A few dressed operators in place of all of T1 and T2: 10 electrons in 8 orbitals of Cu(CO)H with its Cu–H bond stretched to 2.15 Å

Cu(CO)H, linear at the metal, with its Cu–H bond stretched from 1.51 to 2.15 Å. It lies along z. Bond lengths in Å: C–O 1.15. We keep 10 electrons in 8 atom-centred combinations of RHF/def2-SVP orbitals, and freeze the other 34. They are 1 = px(C), 2 = px(O), 3 = py(C), 4 = py(O), 5 = dyz(Cu), 6 = dz²(Cu), 7 = s(Cu), 8 = s(H).

H = Σ h_pq E_pq + ½ Σ (pq|rs)(E_pq E_rs − δ_qr E_ps), where E_pq = a_p†a_q + b_p†b_q, and a and b annihilate up and down electrons. Our bounds are for this finite model, defined by these rounded integrals, with h_pq = h_qp, (pq|rs) = (qp|rs) = (rs|pq) and all others zero. Repulsion integrals under 2 were replaced by their mean field. All energies are in millihartree.
h11 = −3236, h22 = −3549, h33 = −3180, h44 = −3536, h55 = −4785, h66 = −4695, h77 = −2655, h88 = −2199, h12 = −116, h34 = −144, h35 = 8, h45 = −13, h67 = −484, h68 = 90, h78 = −30
(11|11) = 632, (11|22) = 387, (11|33) = 572, (11|44) = 378, (11|55) = 311, (11|66) = 310, (11|77) = 244, (11|88) = 156, (22|22) = 834, (22|33) = 381, (22|44) = 752, (22|55) = 188, (22|66) = 187, (22|77) = 165, (22|88) = 114, (33|33) = 645, (33|44) = 391, (33|55) = 294, (33|66) = 290, (33|77) = 240, (33|88) = 153, (44|44) = 838, (44|55) = 184, (44|66) = 183, (44|77) = 164, (44|88) = 114, (55|55) = 1022, (55|66) = 939, (55|77) = 405, (55|88) = 250, (66|66) = 961, (66|77) = 402, (66|88) = 250, (77|77) = 304, (77|88) = 255, (88|88) = 589
(12|12) = 7, (13|13) = 33, (15|15) = 2, (17|17) = 5, (18|18) = 2, (24|24) = 42, (34|34) = 7, (35|35) = 2, (37|37) = 5, (38|38) = 2, (56|56) = 26, (57|57) = 7, (67|67) = 40, (68|68) = 3, (78|78) = 11
(11|34) = −2, (11|35) = −3, (11|45) = −2, (11|67) = 10, (11|78) = −29, (22|12) = −7, (22|34) = −9, (22|35) = −5, (22|45) = 4, (22|78) = −15, (33|35) = −2, (33|45) = −3, (33|67) = 5, (33|68) = 3, (33|78) = −30, (44|12) = −6, (44|34) = −10, (44|35) = −5, (44|45) = 5, (44|78) = −15, (55|12) = −16, (55|34) = −8, (55|35) = −20, (55|45) = 7, (55|67) = 145, (55|68) = −38, (55|78) = −9, (66|12) = −16, (66|34) = −7, (66|35) = −17, (66|45) = 7, (66|67) = 150, (66|68) = −39, (66|78) = −9, (77|12) = −6, (77|34) = −4, (77|35) = −3, (77|67) = 31, (77|68) = −5, (77|78) = 5, (88|12) = −3, (88|34) = −2, (88|35) = −2, (88|67) = 18
(12|34) = 5, (12|67) = −3, (13|24) = 5, (17|18) = −3, (35|67) = −5, (37|38) = −3, (45|67) = 2, (56|57) = 6, (67|68) = −9

Can we bound the energy E of the lowest singlet to within 0.5 with a few well-chosen sums of cubic operators? The variational 2-RDM (two-electron reduced density matrix) lower bound, or bootstrap, is a semidefinite program. Its unknowns are the one- and two-body moments (expectation values), and it minimizes ⟨H⟩ under conditions that the true state meets. The moments that it finds, the minimizer, need not be those of any state. They can be taken real, and averaged over spin rotations and the changes of orbitals' signs that leave H unchanged. We start with the sum rules ⟨N⟩ = 10, ⟨E_pq N⟩ = 10⟨E_pq⟩ and ⟨S²⟩ = 0, and with ⟨O†O⟩ ≥ 0 for every O that removes two electrons (the P condition), adds two (Q) or moves one (G). The three-index conditions T1 and T2 are large, so we impose them only on a few chosen operators, such as eigenvectors of their matrices at the current minimizer. Each can give a separate inequality, or a row of a small matrix, which covers their combinations too. At each step we try further conditions, shortlist them by their results, and from that list keep the cheapest that meets the target, or else the cheapest that gains at least three quarters as much as the best.

For orbital 1, say, α1 = a1†a1, β1 = b1†b1, α1′ = 1 − α1, n1 = E11, m1 = 2 − n1, q1 = n1 − 1, S1 is its spin, and s1 projects on single occupation. A configuration lists the number of electrons in each orbital. The upper bound comes from a trial state, here the lowest singlet eigenvector, at −21800.40. Its main configurations, with their weights rounded down, are 02112211 14.0%, 11022211 13.8%, 02112202 11.8%, 11022202 11.6%, 11112211 9.2%, 11112202 8.2%. Numbers are computed in floating point unless they are called proved. Proved bounds are rounded outwards. Unproved energies and gains can be off by 1 in their last digit, as we round them so that they add up. Working uses the printed numbers, an expectation value given without working uses the unrounded moments, and a 0 may be a small number rounded.

Step 1. P, Q and G give −21804.05, which leaves a gap of 3.65. We show a few of the moments, rounded, in units of 10⁻⁴. We mostly pick ones that differ a lot from the trial state's, or that a test below depends on.
moment | meaning | trial state | minimizer
S1·S3 | spin correlation of px(C) and py(C) | 111 | 163
S1·S4 | spin correlation of px(C) and py(O) | −115 | −171
S2·S3 | spin correlation of px(O) and py(C) | −120 | −172
E35 | an electron from dyz(Cu) to py(C) | 2855 | 2935
E76 | an electron from dz²(Cu) to s(Cu) | −270 | −295
E21q7 | an electron from px(C) to px(O), times excess electrons in s(Cu) | −3317 | −3408
E21q8 | an electron from px(C) to px(O), times excess electrons in s(H) | 3355 | 3271
Against the trial state, the minimizer changes the terms of H that move no electrons by −4.6. Among the others, it saves most on moving an electron from dyz(Cu) to py(C) (−1.2), then an electron from dz²(Cu) to s(Cu) (−0.8).

Erdahl's T1 condition is ⟨O†O + OO†⟩ ≥ 0 for any sum O of products of three annihilators. The three-body terms cancel. T2 is like T1, but for products of a creator followed by two annihilators.
We count one eigenvector for each spin multiplet, and mark the quartets with a star. T1's lowest eigenvalues are −46, −32, −28, −27, −23, −20*, −19, −18, −17, −13, −11, −10, −10, −8.5*. T2's lowest eigenvalues are −66, −63, −60, −50, −47, −44*, −40, −40, −40, −34, −34, −34*, −32, −29. The lowest eigenvector of T2 begins 0.46 b1†b2b1 − 0.26 a5†a5b1 + 0.23 a1†b2a1 − 0.23 b5†b5b1 − 0.23 a2†b1a1. These terms carry 44% of its weight, and on their own give ⟨O†O + OO†⟩ = 1004, so the small terms are what makes it negative.

To find the numbered tests, we scan thousands of simple three-index inequalities at the minimizer, and pick a few that it breaks, favouring short ones with a large estimated gain.

(1) This tests the amplitude for moving an electron from px(C) to px(O) with the T2 operators u = b1†a7a8 and v = b2†a7a8, writing (u,v) for ⟨u†v + vu†⟩.
(u,u) = ⟨β1′α7α8 + β1α7′α8′⟩ = ⟨¼ − ¼ q1q7 − ¼ q1q8 + ¼ q7q8 + ⅓ S1·S7 + ⅓ S1·S8 + ⅓ S7·S8⟩ = 2500 − ¼(1652) − ¼(−1582) + ¼(−4710) + ⅓(2) + ⅓(−22) + ⅓(−3905) ≈ −3.3, which is already impossible
(v,v) = ⟨β2′α7α8 + β2α7′α8′⟩ = ⟨¼ − ¼ q2q7 − ¼ q2q8 + ¼ q7q8 + ⅓ S2·S7 + ⅓ S2·S8 + ⅓ S7·S8⟩ = 2500 − ¼(−1631) − ¼(1601) + ¼(−4710) + ⅓(3) + ⅓(−1) + ⅓(−3905) = 29
(u,v) = ⟨b2†b1 − b2†b1α7 − b2†b1α8⟩ = ⟨−⅙ E21 − ⅓ E21q7 − ⅓ E21q8 − ⅙ E71E27 − ⅙ E81E28⟩ = −⅙(8421) − ⅓(−3408) − ⅓(3271) − ⅙(−2502) − ⅙(−5899) ≈ 42
For O = u − v, (O,O) = −3.3 + 29 − 2(42) ≈ −58, which is impossible. The trial state gives 41. Mixing in 58/99 ≈ 59% of the trial state would repair it, so alone it can close at most that much of the gap.

T2′ extends T2 by letting each of its two squares add its own single annihilators, on any of the same orbitals, to O. Three sets in braces give the orbitals for each of O's three factors. Eigenvectors halfway to the trial state are taken at the mean of its moments and the minimizer's.
A condition's cost is its number of Lagrange multipliers: one for an equation or inequality, and r(r + 1)/2 for each spin block with r rows, which makes 6304 for P, Q and G. Its gain is the rise in the bound when we add it and solve again.
To search for good orbitals for a type of condition, we estimate the gains of many choices, solve with up to three of the most promising, and list the best. Other candidates may just take the orbitals of a numbered test. In all we solve with 12 conditions, and list 11.
condition | cost | gain
lowest T1 eigenvector | 1 | 0.01
(1) alone | 1 | 0.10
12 lowest T1 eigenvectors as separate inequalities | 12 | 0.19
12 lowest T2 eigenvectors as separate inequalities | 12 | 0.63
24 lowest T1 eigenvectors as separate inequalities | 24 | 0.26
24 lowest T2 eigenvectors as separate inequalities | 24 | 0.64
12 lowest T2 eigenvectors as one matrix | 58 | 0.69
12 lowest T2 eigenvectors halfway to the trial state as one matrix | 58 | 0.96
12 lowest T1 eigenvectors as one matrix | 67 | 0.37
T1 on {7,8}{1,6,7}{2,7,8} | 259 | 0.10
T2′ on the commutators [H, a_p] | 300 | 0.00
We keep the 12 lowest T2 eigenvectors halfway to the trial state as one matrix, and the gap falls to 2.69.

Step 2.
moment | meaning | trial state | minimizer
q8 | excess electrons in s(H) | 3948 | 3916
S1·S3 | spin correlation of px(C) and py(C) | 111 | 155
S2·S3 | spin correlation of px(O) and py(C) | −120 | −167
S7·S8 | spin correlation of s(Cu) and s(H) | −3899 | −3909
E35 | an electron from dyz(Cu) to py(C) | 2855 | 2894

T1's lowest eigenvalues are −24, −23, −20, −17*, −14, −12, −11, −11, −6.8, −6.5, −6.3*, −6.3, −5.2*, −4.6. T2's lowest eigenvalues are −52, −45, −34, −33, −30, −28, −28, −26, −24, −24, −23*, −23*, −23*, −22. The lowest eigenvector of T2 begins 0.37 a7†b8a8 − 0.34 b7†b8b7 + 0.28 b8†b8b7 − 0.26 a7†b8a7 + 0.25 a4†b8a4. These terms carry 46% of its weight, and on their own give ⟨O†O + OO†⟩ = 1020.

(2) This tests a diagonal element of T1 on dz²(Cu), s(Cu) and s(H), with u = a6a7a8.
(u,u) = ⟨α6α7α8 + α6′α7′α8′⟩ = ⟨¼ + ¼ q7 + ¼ q8 − ¼ m6q7 − ¼ m6q8 + ¼ q7q8 + ⅓ S6·S7 + ⅓ S6·S8 + ⅓ S7·S8⟩ = 2500 + ¼(−3904) + ¼(3916) − ¼(42) − ¼(33) + ¼(−4720) + ⅓(−10) + ⅓(−13) + ⅓(−3909) ≈ −6.4, which is impossible. The trial state gives 0.1.

We solve with 11 conditions, and list 10.
condition | cost | gain
lowest T1 eigenvector | 1 | 0.12
T1 on {6}{7}{8} | 4 | 0.05
12 lowest T1 eigenvectors as separate inequalities | 12 | 0.29
12 lowest T2 eigenvectors as separate inequalities | 12 | 0.39
24 lowest T2 eigenvectors as separate inequalities | 24 | 0.47
12 lowest T1 eigenvectors as one matrix | 58 | 0.37
12 lowest T2 eigenvectors as one matrix | 58 | 0.59
19 lowest T1 eigenvectors as one matrix | 120 | 0.38
12 lowest T2 eigenvectors in one matrix with those kept | 220 | 0.85
T1 on {1,7}{2,8}{1,2,6} | 246 | 0.10
We keep the 12 lowest T2 eigenvectors in one matrix with those kept, and the gap falls to 1.84.

Step 3.
moment | meaning | trial state | minimizer
q1q3 | excess electrons in px(C) times excess electrons in py(C) | 672 | 598
S3·S8 | spin correlation of py(C) and s(H) | 0 | −11
E35 | an electron from dyz(Cu) to py(C) | 2855 | 2893
E76 | an electron from dz²(Cu) to s(Cu) | −270 | −288
E43q2 | an electron from py(C) to py(O), times excess electrons in px(O) | 3907 | 3950

T1's lowest eigenvalues are −11, −9.9, −8.8*, −7.7, −7.7, −7.1, −6.1, −3.8, −3.6, −3.6*, −3.3, −1.4*, −1.0. T2's lowest eigenvalues are −16, −15, −14, −13, −13, −11, −11*, −11, −11, −9.7, −8.9, −7.9*, −7.8*, −6.8.

(3) This tests the amplitude for moving an electron from py(C) to py(O) with the T1 operators u = a1a2a3 and v = a1a2a4.
(u,u) = ⟨α1α2α3 + α1′α2′α3′⟩ = ⟨¼ + ¼ q1q2 + ¼ q1q3 + ¼ q2q3 + ⅓ S1·S2 + ⅓ S1·S3 + ⅓ S2·S3⟩ = −2, which is already impossible
(v,v) = ⟨α1α2α4 + α1′α2′α4′⟩ = ⟨¼ + ¼ q1q2 + ¼ q1q4 + ¼ q2q4 + ⅓ S1·S2 + ⅓ S1·S4 + ⅓ S2·S4⟩ = 4
(u,v) = ⟨−a4†a3 + a4†a3α1 + a4†a3α2⟩ = ⟨−⅙ E43 + ⅙ E43q1 + ⅙ E43q2 − ⅙ E13E41 − ⅙ E23E42⟩ = 9
For O = u − v, (O,O) = −2 + 4 − 2(9) = −16, which is impossible. The trial state gives 0.4.

Braces limit O to some orbitals.
We solve with 11 conditions, and list 10.
condition | cost | gain
lowest T2 eigenvector | 1 | 0.10
(3) alone | 1 | 0.06
12 lowest T1 eigenvectors as separate inequalities | 12 | 0.12
12 lowest T2 eigenvectors as separate inequalities | 12 | 0.28
13 lowest T1 eigenvectors as separate inequalities | 13 | 0.12
12 lowest T1 eigenvectors as one matrix | 51 | 0.15
12 lowest T1 eigenvectors halfway to the trial state as one matrix | 51 | 0.19
12 lowest T2 eigenvectors as one matrix | 58 | 0.34
T1 on {1,2,3,4} | 220 | 0.15
12 lowest T2 eigenvectors in one matrix with those kept | 486 | 0.52
We keep the 12 lowest T2 eigenvectors in one matrix with those kept, and the gap falls to 1.32.

Step 4.
moment | meaning | trial state | minimizer
q1 | excess electrons in px(C) | −4240 | −4170
q4 | excess electrons in py(O) | 4423 | 4500
S1·S7 | spin correlation of px(C) and s(Cu) | 1 | −13
S2·S8 | spin correlation of px(O) and s(H) | 1 | −19
E35 | an electron from dyz(Cu) to py(C) | 2855 | 2911
Against the trial state, the minimizer changes the terms of H that move no electrons by −0.26. Among the others, it saves most on moving an electron from dyz(Cu) to py(C) (−0.81), then an electron from px(C) to px(O) (−0.80), then an electron from dz²(Cu) to s(Cu) (−0.34).

T1's lowest eigenvalues are −8.7, −8.3, −5.9, −5.5, −3.9, −3.3, −3.1*, −2.1, −2.0, −1.6*, −0.4*, −0.2*. T2's lowest eigenvalues are −12, −11, −9.7, −7.9, −7.9, −7.8, −7.1, −6.3, −6.2*, −6.2, −6.0*, −5.8, −5.6, −5.2. The lowest eigenvector of T2 begins 0.42 b3†b4b3 − 0.32 a2†b4a2 + 0.28 a3†b4a3 − 0.27 b2†b4b2 − 0.24 b5†b5b4. These terms carry 49% of its weight, and on their own give ⟨O†O + OO†⟩ = 527.

(4) This tests the amplitude for moving two electrons from px(C) and px(O) to py(C) and py(O) with the T2 operators u = b5†a1a2, v = b5†a3a4 and w = b4†a3a4.
(u,u) = ⟨α1α2β5′ + α1′α2′β5⟩ = ⟨¼ − ¼ q1 − ¼ q2 + ¼ q1q2 + ¼ q1m5 + ¼ q2m5 + ⅓ S1·S2 + ⅓ S1·S5 + ⅓ S2·S5⟩ = 2
(v,v) = ⟨α3α4β5′ + α3′α4′β5⟩ = ⟨¼ − ¼ q3 − ¼ q4 + ¼ q3q4 + ¼ q3m5 + ¼ q4m5 + ⅓ S3·S4 + ⅓ S3·S5 + ⅓ S4·S5⟩ = 4
(w,w) = ⟨α3α4β4′ + α3′α4′β4⟩ = ⟨½ s4 + ⅔ S3·S4⟩ = 102
(u,v) = ⟨a3†a4†a2a1⟩ = ⟨⅙ E31E42 − ⅙ E41E32⟩ = −4
(u,w) = 0
(v,w) = ⟨b4†b5 − b4†b5α3 − b4†b5α4⟩ = ⟨⅙ E45 − ½ E45n4 − ⅓ E45q3 − ⅙ E35E43⟩ = 7
For O = 13u + 11v − w, (O,O) = 169(2) + 121(4) + 102 + 286(−4) − 26(0) − 22(7) = −374, which is impossible. The trial state gives 115.

We solve with 10 conditions, and list 9.
condition | cost | gain
(4) with any coefficients | 6 | 0.02
12 lowest T1 eigenvectors as separate inequalities | 12 | 0.08
12 lowest T2 eigenvectors as separate inequalities | 12 | 0.21
24 lowest T2 eigenvectors as separate inequalities | 24 | 0.21
9 lowest T1 eigenvectors halfway to the trial state as one matrix | 31 | 0.12
12 lowest T1 eigenvectors as one matrix | 46 | 0.10
12 lowest T2 eigenvectors as one matrix | 58 | 0.24
T1 on {1,2,3,4} | 220 | 0.07
12 lowest T2 eigenvectors in one matrix with those kept | 856 | 0.40
We keep the 12 lowest T2 eigenvectors in one matrix with those kept, and the gap falls to 0.92.

Step 5. The unit is now 10⁻⁵.
moment | meaning | trial state | minimizer
q3 | excess electrons in py(C) | −37963 | −37077
S3·S4 | spin correlation of py(C) and py(O) | −34515 | −35143
S3·S7 | spin correlation of py(C) and s(Cu) | −5 | 156
S4·S7 | spin correlation of py(O) and s(Cu) | −20 | −165
E43 | an electron from py(C) to py(O) | 82041 | 82304

T1's lowest eigenvalues are −51, −49, −43, −36, −30, −23, −19, −18*, −17, −16, −13*, −12, −7.9*, −3.8. T2's lowest eigenvalues are −80, −76, −73, −66, −63, −61, −57, −53*, −51, −49, −48, −45*, −45, −43. The lowest eigenvector of T2 begins 0.40 b4†b4b3 − 0.27 a2†b4a1 + 0.26 a4†b4a3 − 0.24 a3†b1a1 − 0.22 a1†b4a1. These terms carry 41% of its weight, and on their own give ⟨O†O + OO†⟩ = 15898.

(5) This tests the amplitude for moving two electrons from px(C) and px(O) to py(C) and py(O) with the T2 operators u = b5†a1a2, v = b5†a3a4 and w = b4†a3a4.
(u,u) = ⟨α1α2β5′ + α1′α2′β5⟩ = ⟨¼ − ¼ q1 − ¼ q2 + ¼ q1q2 + ¼ q1m5 + ¼ q2m5 + ⅓ S1·S2 + ⅓ S1·S5 + ⅓ S2·S5⟩ = 21
(v,v) = ⟨α3α4β5′ + α3′α4′β5⟩ = ⟨¼ − ¼ q3 − ¼ q4 + ¼ q3q4 + ¼ q3m5 + ¼ q4m5 + ⅓ S3·S4 + ⅓ S3·S5 + ⅓ S4·S5⟩ = 23
(w,w) = ⟨α3α4β4′ + α3′α4′β4⟩ = ⟨½ s4 + ⅔ S3·S4⟩ = 1023
(u,v) = ⟨a3†a4†a2a1⟩ = ⟨⅙ E31E42 − ⅙ E41E32⟩ = −30
(u,w) = 0
(v,w) = ⟨b4†b5 − b4†b5α3 − b4†b5α4⟩ = ⟨⅙ E45 − ½ E45n4 − ⅓ E45q3 − ⅙ E35E43⟩ = 78
For O = 9u + 9v − w, (O,O) = 81(21) + 81(23) + 1023 + 162(−30) − 18(0) − 18(78) = −1677, which is impossible. The trial state gives 607.

We solve with 11 conditions, and list 10.
condition | cost | gain
lowest T1 eigenvector | 1 | 0.01
(5) with any coefficients | 6 | 0.01
12 lowest T1 eigenvectors as separate inequalities | 12 | 0.03
12 lowest T2 eigenvectors as separate inequalities | 12 | 0.04
14 lowest T1 eigenvectors as separate inequalities | 14 | 0.04
12 lowest T2 eigenvectors halfway to the trial state as one matrix | 51 | 0.07
12 lowest T1 eigenvectors as one matrix | 58 | 0.04
12 lowest T2 eigenvectors as one matrix | 58 | 0.05
T1 on {1,2}{1,3}{2,3,4} | 130 | 0.02
12 lowest T2 eigenvectors in one matrix with those kept | 1330 | 0.13
We keep the 12 lowest T2 eigenvectors in one matrix with those kept, and the gap falls to 0.79.

Step 6.
moment | meaning | trial state | minimizer
q1 | excess electrons in px(C) | −42397 | −41928
S1·S7 | spin correlation of px(C) and s(Cu) | 11 | 431
S1·S8 | spin correlation of px(C) and s(H) | −11 | −441
E21 | an electron from px(C) to px(O) | 84758 | 84934
E41E32 | electrons from px(C) to py(O) and from px(O) to py(C) | 1151 | 1434

T1's lowest eigenvalues are −35, −32, −31, −28, −26, −18, −18*, −11*, −8.5, −6.4, −6.3, −2.8*, −0.4. T2's lowest eigenvalues are −49, −42, −42, −42, −38*, −37, −36, −36, −32, −30, −30, −27*, −26, −26*. The lowest eigenvector of T2 begins 0.43 b2†b7b6 − 0.28 b2†b8b6 + 0.26 b1†b7b6 + 0.24 a2†b7a6 − 0.23 b1†b2b1. These terms carry 44% of its weight, and on their own give ⟨O†O + OO†⟩ = 3424.

(6) This tests the amplitude for moving two electrons from px(C) and px(O) to py(C) and py(O) with the T2 operators u = b5†a1a2, v = b5†a3a4 and w = b4†a1a2.
(u,u) = ⟨α1α2β5′ + α1′α2′β5⟩ = ⟨¼ − ¼ q1 − ¼ q2 + ¼ q1q2 + ¼ q1m5 + ¼ q2m5 + ⅓ S1·S2 + ⅓ S1·S5 + ⅓ S2·S5⟩ = 37
(v,v) = ⟨α3α4β5′ + α3′α4′β5⟩ = ⟨¼ − ¼ q3 − ¼ q4 + ¼ q3q4 + ¼ q3m5 + ¼ q4m5 + ⅓ S3·S4 + ⅓ S3·S5 + ⅓ S4·S5⟩ = 39
(w,w) = ⟨α1α2β4′ + α1′α2′β4⟩ = ⟨¼ + ¼ q1q2 − ¼ q1q4 − ¼ q2q4 + ⅓ S1·S2 + ⅓ S1·S4 + ⅓ S2·S4⟩ = 37
(u,v) = ⟨a3†a4†a2a1⟩ = ⟨⅙ E31E42 − ⅙ E41E32⟩ = −44
(u,w) = ⟨b4†b5 − b4†b5α1 − b4†b5α2⟩ = ⟨−⅙ E45 − ⅓ E45q1 − ⅓ E45q2 − ⅙ E15E41 − ⅙ E25E42⟩ = 9
(v,w) = 0
For O = 6u + 6v − w, (O,O) = 36(37) + 36(39) + 37 + 72(−44) − 12(9) − 12(0) = −503, which is impossible. The trial state gives 577. So alone it can close at most 503/1080 ≈ 47% of the gap.

We solve with 11 conditions, and list 10.
condition | cost | gain
lowest T1 eigenvector | 1 | 0.01
(6) alone | 1 | 0.01
12 lowest T1 eigenvectors as separate inequalities | 12 | 0.04
12 lowest T2 eigenvectors as separate inequalities | 12 | 0.04
13 lowest T1 eigenvectors as separate inequalities | 13 | 0.04
12 lowest T1 eigenvectors as one matrix | 51 | 0.05
12 lowest T2 eigenvectors as one matrix | 58 | 0.04
24 lowest T2 eigenvectors as one matrix | 220 | 0.07
T2 on {4,5}†{1,3}{2,4,5} | 378 | 0.01
12 lowest T2 eigenvectors in one matrix with those kept | 1908 | 0.09
We keep the 24 lowest T2 eigenvectors as one matrix, and the gap falls to 0.72.

We stop here, at our limit of six steps.

These six additions cost 3170, and fall short of the target. Leaving out each addition in turn would lose 0.00, 0.00, 0.00, 0.00, 0.15 and 0.07. For comparison, P, Q and G would leave 2.27 with all of T1 at a cost of 15792, or 0.32 with all of T2′ at a cost of 164856.

For the conditions that we kept, the Lagrange multipliers write H as a constant plus terms with nonnegative expectation values (a sum-of-squares certificate, too long to print). Rounding them and the trial state, checking in exact arithmetic and rounding the result outwards proves −21801.13 ≤ E ≤ −21800.40.
Evaluating the certificate in the trial state shows where the remaining gap is, rounded so as to add up: 0.01 in P, 0.03 in Q, 0.35 in G, 0.02 in step 4's addition, 0.25 in step 5's addition and 0.06 in step 6's addition. The other conditions have under 0.01 each.